40 particles with the Coulomb repulsion 1/r in a periodic 3D cell

40 identical classical particles lie in a periodic cell of volume 40, which is the primitive cell of an fcc lattice. They and their images interact by v(r) = 1/r, in a uniform neutralizing background. Enclose e₀, the least value of the energy per particle e.

Bounds are rounded outwards (lower ones down, upper ones up) after allowing for numerical error, which can move even a round value. Gaps come from the printed bounds.

The edges are 3.839, 3.839, 3.839, and the wave exp(2πik·x) with indices (n₁ n₂ n₃) has k² = q/29.472, where q = 3n₁² + 3n₂² + 3n₃² − 2n₁n₂ − 2n₁n₃ − 2n₂n₃. Take Ewald's split v = s + w with s = erfc(√π r)/r, and let a hat denote the Fourier transform. Then e = b + ½ Σ s(r) + ½ Σ m ŵ(k). The first sum is over a particle's partners and images, averaged over particles, and the second over k ≠ 0, with m = |Σ exp(2πik·x)|²/1600. The constant is b = [−ŝ(0) − w(0)]/2 = −1.5. Both sums are nonnegative, so e₀ ≥ −1.5001.

A Bravais lattice fits if its reciprocal basis has integer indices with determinant ±40. The best found are:
basis | q | first three r (partners) | ½ Σ s | ½ Σ m ŵ | e, at most
(1 1 4) (3 0 −1) (3 4 3) | 36, 36, 36 | 1.094 (8), 1.214 (4), 1.357 (2) | 0.0267 | 0.0293 | −1.4440
(1 −1 −3) (1 4 2) (3 −1 1) | 35, 35, 35 | 1.038 (2), 1.073 (2), 1.103 (2) | 0.02778 | 0.03033 | −1.4418
(1 −1 −3) (1 4 2) (4 2 2) | 35, 35, 32 | 1.073 (2), 1.086 (2), 1.103 (4) | 0.0275 | 0.0308 | −1.4417
(2 2 4) (1 2 −2) (3 −1 2) | 32, 35, 40 | 0.997 (2), 1.086 (2), 1.148 (4) | 0.0291 | 0.0315 | −1.4394
None of 304 numerical descents beats the first.

Following Delsarte and Yudin, move a function g(x) = Σ g_k cos(2πk·x)/40 from the first sum to the second. Both stay nonnegative if g lies below s summed over images and g_k ≥ −ŵ(k), and the bound rises by [g₀ − g(0)]/2. Linear programs find g, and Taylor bounds on boxes prove the inequality. Gaps are relative to the 0.0560 between b and the upper bound. Unused waves have g_k = 0, so their ½ Σ m ŵ is dropped, which is listed for the best trial on the same scale. The relaxed (dual) optimum can give an unused wave an impossible m ≤ −0.002, and the first with k² < 5.5 is named.
q up to | waves | lower bound | gap | dropped | violated | seconds
8 | 26 | −1.4981 | 97% | 52% | m(2 2 1) = −0.11 | 0.1
20 | 112 | −1.4800 | 64% | 52% | m(3 3 2) = −0.19 | 0.3
36 | 258 | −1.4652 | 38% | 12% | m(4 4 4) = −0.059 | 0.6
72 | 644 | −1.4472 | 5.7% | under 0.1% | m(6 4 3) = −0.052 | 2.1
108 | 1242 | −1.4469 | 5.2% | under 0.1% | m(7 6 4) = −0.029 | 20
144 | 1836 | −1.4469 | 5.2% | under 0.1% | m(7 7 7) = −0.020 | 15
So −1.4469 ≤ e₀ ≤ −1.4440.

Some waves of the best certificate, with m averaged over those related by symmetry (uncertified; 0 means zero within the solvers' tolerance):
indices | number | q | k | ŵ | ŵ + g_k | m, relaxed | m, trial
(1 1 1) | 8 | 3 | 0.319 | 2.27 | 2.29 | 0 | 0
(1 1 0) | 6 | 4 | 0.368 | 1.53 | 1.55 | 0 | 0
(2 1 1) | 12 | 8 | 0.521 | 0.500 | 0.496 | 0 | 0
(2 2 2) | 8 | 12 | 0.638 | 0.218 | 0.203 | 0 | 0
(2 2 0) | 6 | 16 | 0.737 | 0.107 | 0.0889 | 0 | 0
(3 2 2) | 24 | 19 | 0.803 | 0.0652 | 0.0481 | 0 | 0
(3 2 1) | 24 | 20 | 0.824 | 0.0556 | 0.0392 | 0 | 0
(3 3 2) | 24 | 24 | 0.902 | 0.0303 | 0.0154 | 0 | 0
(3 3 1) | 24 | 27 | 0.957 | 0.0195 | 0.00700 | 0 | 0
(3 3 3) | 8 | 27 | 0.957 | 0.0195 | 0.00654 | 0 | 0
(4 2 2) | 12 | 32 | 1.042 | 0.00968 | 0.0012 | 0 | 0
(4 3 2) | 48 | 35 | 1.090 | 0.00643 | 0 | 0.013 | 0
(3 3 0) | 6 | 36 | 1.105 | 0.00562 | 0 | 0.039 | 0
(4 3 3) | 24 | 36 | 1.105 | 0.00562 | 0 | 0.22 | 0.33
(4 3 1) | 24 | 40 | 1.165 | 0.00330 | 0 | 0.20 | 0.17
(4 4 3) | 24 | 43 | 1.208 | 0.00223 | 0 | 0.045 | 0
(4 4 2) | 24 | 44 | 1.222 | 0.00196 | 0 | 0.060 | 0
(4 4 4) | 8 | 48 | 1.276 | 0.00117 | 0.00062 | 0 | 0
(4 4 1) | 24 | 51 | 1.315 | 0.000801 | 0.00062 | 0 | 0
(5 3 3) | 24 | 51 | 1.315 | 0.000801 | 0 | 0.0074 | 0
(4 4 0) | 6 | 64 | 1.474 | 0.000160 | 0.00061 | 0 | 0.33
Over all waves, and from unrounded values, the trial's ½ Σ (ŵ + g_k) m is 22% of the gap, with 22% from (4 4 0), and its pairs' s − g is the rest.

The infinite bcc crystal has e = −1.4442. That lies within the enclosure, so no frustration is proved.